Delsarte–Yudin bounds for 88 pure states on ℂP² with the long-range repulsion −r^(3/2)

N = 88 pure states of a system with 3 levels act as classical particles. Unit vectors x and y have the distance r = √(1 − |⟨x,y⟩|²). The energy E sums −r^(3/2) over all 3828 pairs, and E₀ is its minimum.

Bounds are rounded outwards (lower ones down, upper ones up). Gaps come from the printed bounds, and shares of the gap are rounded so that they add up.

With t = |⟨x,y⟩|², a pair has f(t) = −(1 − t)^(3/4). The zonal polynomials of ℂP² are P₁ = (3t − 1)/2, P₂ = (10t² − 8t + 1)/3, P₃ = (35t³ − 45t² + 15t − 1)/4, P₄ = (126t⁴ − 224t³ + 126t² − 24t + 1)/5, P₅ = (462t⁵ − 1050t⁴ + 840t³ − 280t² + 35t − 1)/6, P₆ = (1716t⁶ − 4752t⁵ + 4950t⁴ − 2400t³ + 540t² − 48t + 1)/7, … By the addition theorem, each structure factor S_k = 1 + (1/44) Σ_pairs P_k(t) is a sum of squares. For h = Σ c_k P_k,
E = 3872 c₀ − 44 h(1) + Σ_pairs (f − h) + 44 Σ_(k≥1) c_k S_k,
so E₀ ≥ 3872 c₀ − 44 h(1) if h ≤ f and c₁, c₂, … ≥ 0.

Where should h touch f? The uniform moments are ⟨t^j⟩ = 1/3, 1/6, 1/10, 1/15, 1/21, 1/28, … If S₁ to S_m vanished, a particle's 87 partners would have Σ t^j = 88⟨t^j⟩ − 1 = 85/3, 41/3, 39/5, 73/15, 67/21, 15/7, … up to j = m. Rule m, the Gauss or Radau quadrature for these sums, puts w partners at each root t of a polynomial. As f's derivatives are nonnegative, its Hermite interpolant there is an h ≤ f. Each has c_k ≥ 0, and proves E₀ ≥ 44 Σ w f. The last column is the rule's own 1 + Σ w P_(m+1)(t), which no real configuration can make negative. All entries are calculated from the unrounded t and w.
m | polynomial | t (w) | f(t) | lower bound | S_(m+1)
1 | 261t − 85 | 0.326 (87) | −0.7441 | −2848.6 | −15
2 | t(85t − 41) | 0 (28.26), 0.482 (58.74) | −1.000, −0.6103 | −2820.74 | −11
3 | 395t² − 298t + 35 | 0.146 (53.18), 0.609 (33.82) | −0.8887, −0.4945 | −2815.47 | −4.9
4 | t(175t² − 160t + 29) | 0 (13.15), 0.249 (49.97), 0.665 (23.88) | −1.000, −0.8066, −0.4402 | −2814.615 | −2.6
5 | 455t³ − 495t² + 135t − 7 | 0.068 (27.98), 0.330 (39.67), 0.690 (19.34) | −0.9489, −0.7406, −0.4150 | −2814.4545 | 1.0
At m = 6, the rule has a root outside (0, 1). Rule 5 has S₇ = 4.8, S₈ = −1.4, S₉ = −0.17, S₁₀ = 2.1, S₁₁ = 0.71.

For an explicit h of degree 5, round the nodes to 0.1, 0.1, 0.3, 0.3, 0.7, 0.7 (doubled where h is tangent). Calculated unrounded and shown to 7 decimals, f's divided differences are
order 0: −0.9240211, −0.9240211, −0.7652856, −0.7652856, −0.40536, −0.40536
order 1: 0.7700176, 0.7936775, 0.8199488, 0.8998138, 1.0134001
order 2: 0.1182998, 0.1313565, 0.1996625, 0.2839657
order 3: 0.0652835, 0.1138433, 0.210758
order 4: 0.080933, 0.1615245
order 5: 0.1343192
h = −0.9240211 + 0.7700176(t − 0.1) + 0.1182998(t − 0.1)² + 0.0652835(t − 0.1)²(t − 0.3) + 0.080933(t − 0.1)²(t − 0.3)² + 0.1343192(t − 0.1)²(t − 0.3)²(t − 0.7)
= −1.0000475 + 0.7513625t + 0.0795545t² + 0.1053061t³ − 0.1205458t⁴ + 0.1343192t⁵
= −0.7274438 + 0.5807028 P₁ + 0.0659593 P₂ + 0.0216559 P₃ + 0.0073304 P₄ + 0.0017444 P₅.
Here f − h = (t − 0.1)²(t − 0.3)²(t − 0.7)² f⁽⁶⁾(ξ)/720 ≥ 0, h(1) = −0.050051 and E₀ ≥ −2814.461.

Rule 5 violates S₈ ≥ 0. Linear programs go further, with h ≤ f proved in interval arithmetic.
degree | k > 5 held at S_k ≈ 0 | nearest shells t (w) with w ≥ 0.01, uncertified | lower bound | next S_k ≤ −0.002 (k ≤ 20) | seconds
8 | 8 | 0.087 (26.93), 0.34 (37.75), 0.692 (19.02) | −2814.4495 | S₉ = −1.4 | 0.06
9 | 8, 9 | 0.183 (18.02), 0.364 (30.98), 0.695 (18.47) | −2814.4436 | S₁₅ = −0.15 | 0.06
15 | 8, 9, 15 | 0.189 (17.26), 0.365 (30.63), 0.695 (18.46) | −2814.4435 | – | 0.07

The best of 151 numerical descents has, numerically, 88 inequivalent sites, with t from 5×10⁻⁵ to 0.786. Its verified energy gives −2814.4435 ≤ E₀ ≤ −2814.4086. Random positions average −2784.00, so the correlation energy (the amount that the upper bound saves) is 30.41. Relative to the correlation energy, the gap is 112% at degree 1, 21% at 2, 3.5% at 3, 0.68% at 4, 0.15% at 5, 0.13% at 8, 0.12% at 9 and 0.11% at 15.

Of the remaining gap of 0.0349, Σ (f − h) supplies 60.0% (all shares are uncertified, and from unrounded values). Here the trial's pairs are assigned to the relaxed optimum's nearest shell in t:
r | partners, relaxed | partners, trial | share of gap
0.553 | 18.5 | 19.18 | 47.7%
0.797 | 30.6 | 26.73 | 10.0%
0.901 | 17.3 | 19.41 | 0.5%
0.953 | 2.72 | 8.59 | under 0.1%
0.977 | 17.9 | 13.09 | 1.8%
The S_k supply 40.0%, with 1.5% from those that the next table leaves out. Forbidding P_k at degree 15 adds the last column to the relative gap. A 0 means zero within the solvers' tolerance.
k | c_k | relaxed S_k | trial S_k | share of gap | loss
1 | 0.581 | 0 | 1.6×10⁻⁸ | under 0.1% | 2400%
2 | 0.0658 | 0 | 2.3×10⁻⁵ | 0.2% | 89%
3 | 0.0214 | 0 | 0.00041 | 1.1% | 17%
4 | 0.00722 | 0 | 0.0039 | 3.6% | 2.8%
5 | 0.00165 | 0 | 0.059 | 12.4% | 0.50%
6 | 0 | 1.5 | 2.2 | 0% | 0
7 | 0 | 3.4 | 1.9 | 0% | 0
8 | 0.000180 | 0 | 0.58 | 13.2% | 0.031%
9 | 0.000127 | 0 | 0.50 | 8.0% | 0.020%

No slack term can exceed the gap, so a ground state has every r ≥ 0.08 (by interval bounds on the last f − h; the trial's least is 0.462) and S₁ ≤ 0.0349/(44c₁) ≤ 0.0014.